Ground-state bootstrap of two coupled Kerr oscillators with one-photon driving

Bosonic modes a and b have, with no cut-off on the number of quanta,
  H = a†²a² − 4a†a + 0.5b†²b² + b†b − 0.25(b† + b) + 2a†b†ab − (a†b + b†a).
Bound its lowest eigenvalue E₀ on both sides.

Bounds, including derived ones, are rounded outwards (lower ones down, upper ones up). Widths, growth factors and percentages come from the printed numbers.

Means are taken in a ground state, averaged over complex conjugation, so they are real. The equations of motion are
  [a, H] = 2a†a² + 2b†ab − 4a − b
  [b, H] = 2a†ab + b†b² − a + b − 0.25
Stationarity, ⟨[O, H]⟩ = 0, gives
  O = a: 2⟨a†a²⟩ + 2⟨b†ab⟩ − 4⟨a⟩ − ⟨b⟩ = 0
  O = b: 2⟨a†ab⟩ + ⟨b†b²⟩ − ⟨a⟩ + ⟨b⟩ − 0.25 = 0
  O = a²: 4⟨a†a³⟩ + 4⟨b†a²b⟩ − 6⟨a²⟩ − 2⟨ab⟩ = 0
  O = a†b: −⟨b†²ab⟩ − ⟨a†a⟩ + 5⟨b†a⟩ + ⟨b†b⟩ − 0.25⟨a⟩ = 0
  O = ab: 4⟨a†a²b⟩ + 3⟨b†ab²⟩ − ⟨a²⟩ − ⟨ab⟩ − ⟨b²⟩ − 0.25⟨a⟩ = 0
No operator lowers the ground energy, so ⟨O†[H, O]⟩ ≥ 0:
  O = a: −2⟨a†²a²⟩ − 2⟨a†b†ab⟩ + 4⟨a†a⟩ + ⟨b†a⟩ ≥ 0
  O = a†: 2⟨a†²a²⟩ + 2⟨a†b†ab⟩ − ⟨b†a⟩ + 2⟨b†b⟩ − 4 ≥ 0
  O = b: −2⟨a†b†ab⟩ − ⟨b†²b²⟩ + ⟨b†a⟩ − ⟨b†b⟩ + 0.25⟨b⟩ ≥ 0
  O = b†: 2⟨a†b†ab⟩ + ⟨b†²b²⟩ + 2⟨a†a⟩ − ⟨b†a⟩ + 3⟨b†b⟩ − 0.25⟨b⟩ + 1 ≥ 0
  O = a†a: ⟨b†a⟩ ≥ 0
  O = a†b: ⟨a†b†²ab²⟩ + ⟨a†b†a²⟩ − 5⟨a†b†ab⟩ − ⟨b†²ab⟩ + ⟨b†²b²⟩ + 0.25⟨a†ab⟩ + ⟨b†a⟩ − 5⟨b†b⟩ + 0.25⟨b⟩ ≥ 0

A product of two consecutive integers is nonnegative, so it may be subtracted:
  H − 0.00098(a†a − 1)(a†a − 2) − 0.495(a†a − 2)(a†a − 3) − 0.00487(a†a − 3)(a†a − 4) − 0.00085(b†b − 1)(b†b − 2) − 0.00125(a†a + b†b − 1)(a†a + b†b − 2) − 0.46(a†a + b†b − 2)(a†a + b†b − 3) − 0.0379(a†a + b†b − 3)(a†a + b†b − 4) = 1.0017a†b†ab + 0.08108a†a − (a†b + b†a) + 3.0716b†b − 0.25(b† + b) − 6.2494
This equals −6.8 + v†Gv, where the positive pivots of G's Gaussian elimination show that it is a sum of squares:
  v = (a†b, b, a, 1), G = [1.0017, 0, 0, −0.662; 0, 2.0699, −0.338, −0.25; 0, −0.338, 0.08108, 0; −0.662, −0.25, 0, 0.5506], pivots ≈ 1.0, 2.1, 0.026, 0.019
So E₀ ≥ −6.8. With squares only, the optimum has ⟨(a†a + b†b − 2)(a†a + b†b − 3)⟩ = −0.22, which no whole number of quanta allows. Imposing the sign of such products, near the mean numbers that diagonalization gives for the Kerr modes and their total, closes 77% of its distance from the best upper bound found below.

By themselves, squares O†O with O above degree 2 add nothing, since their leading terms can't cancel. They count in the rows that impose both ⟨O†O⟩ ≥ 0 and ⟨O†[H, O]⟩ ≥ 0, which do not use the products. The table has the least and greatest ⟨H⟩ that the constraints allow, for all O up to a degree, from exactly checked semidefinite duals. The width between them is relative to 2.08, the best upper bound's gain over the best coherent state, whose energy is about −4.548.

constraints | free moments | lower | upper | width | seconds
squares only | 37 | −6.769 | none | — | 0.06
squares and such products | 37 | −6.659 | none | — | 0.1
both, degree 2 | 51 | −6.768 | −2.68 | 2.0 | 0.2
both, degree 3 | 120 | −6.765 | −6.590 | 0.084 | 2
both, degree 4 | 228 | −6.62635267 | −6.62635266 | 4.8×10⁻⁹ | 54

A trial state with 30 oscillator states a mode gives E₀ ≤ −6.62635266. With constraints left out at degree 3, each bound's distance from the opposite end of the best interval, [−6.62635267, −6.62635266], grows by the factor in brackets:

restriction | lower | upper
O above degree 2 only annihilates | −6.768 (×1.0) | −5.85 (×21)
O above degree 2 has at most one creation operator | −6.768 (×1.0) | −6.34 (×7.9)
no O above degree 2 mixes modes | −6.768 (×1.0) | −5.14 (×41)
⟨O†[H, O]⟩ ≥ 0 only to degree 2, stationarity kept | −6.768 (×1.0) | −6.37 (×7.1)
⟨O†O⟩ only to degree 2 | −6.768 (×1.0) | −6.590 (×1.0)

With ⟨H⟩ at most the trial state's energy, the constraints bound other means, beside uncertified values.

mean of | certified at degree 3 | an optimum with squares only
a†a | [2.21, 2.78] | 2.50
b†b | [0.094, 0.120] | 0.10
a†²a² | [2.8, 5.2] | 3.85
a† + a | [0.5, 1.7] | 0.60
a†² + a² | [−0.02, 0.37] | −0.24
a†b + b†a | [0.91, 1.15] | 1.00
a†b† + ab | [0.026, 0.113] | −0.024
a†b†ab | [0.128, 0.221] | 0.16

The best coherent state, rounded to a = 1.4 and b = 0.3, gives E₀ ≤ −4.541. On the Fock states |1, 1⟩, |1, 2⟩, |2, 0⟩, |2, 1⟩, |3, 0⟩,
  H = [−1, −0.25√2, −√2, 0, 0; −0.25√2, 3, 0, −2, 0; −√2, 0, −6, −0.25, 0; 0, −2, −0.25, −1, −√3; 0, 0, 0, −√3, −6],
and the vector (0.1, 0.08, 0.37, 0.35, 1) gives E₀ ≤ −6.610. The ratio ⟨a†²a²⟩/⟨a†a⟩² is in [0.36, 1.07], which doesn't decide between bunching and antibunching.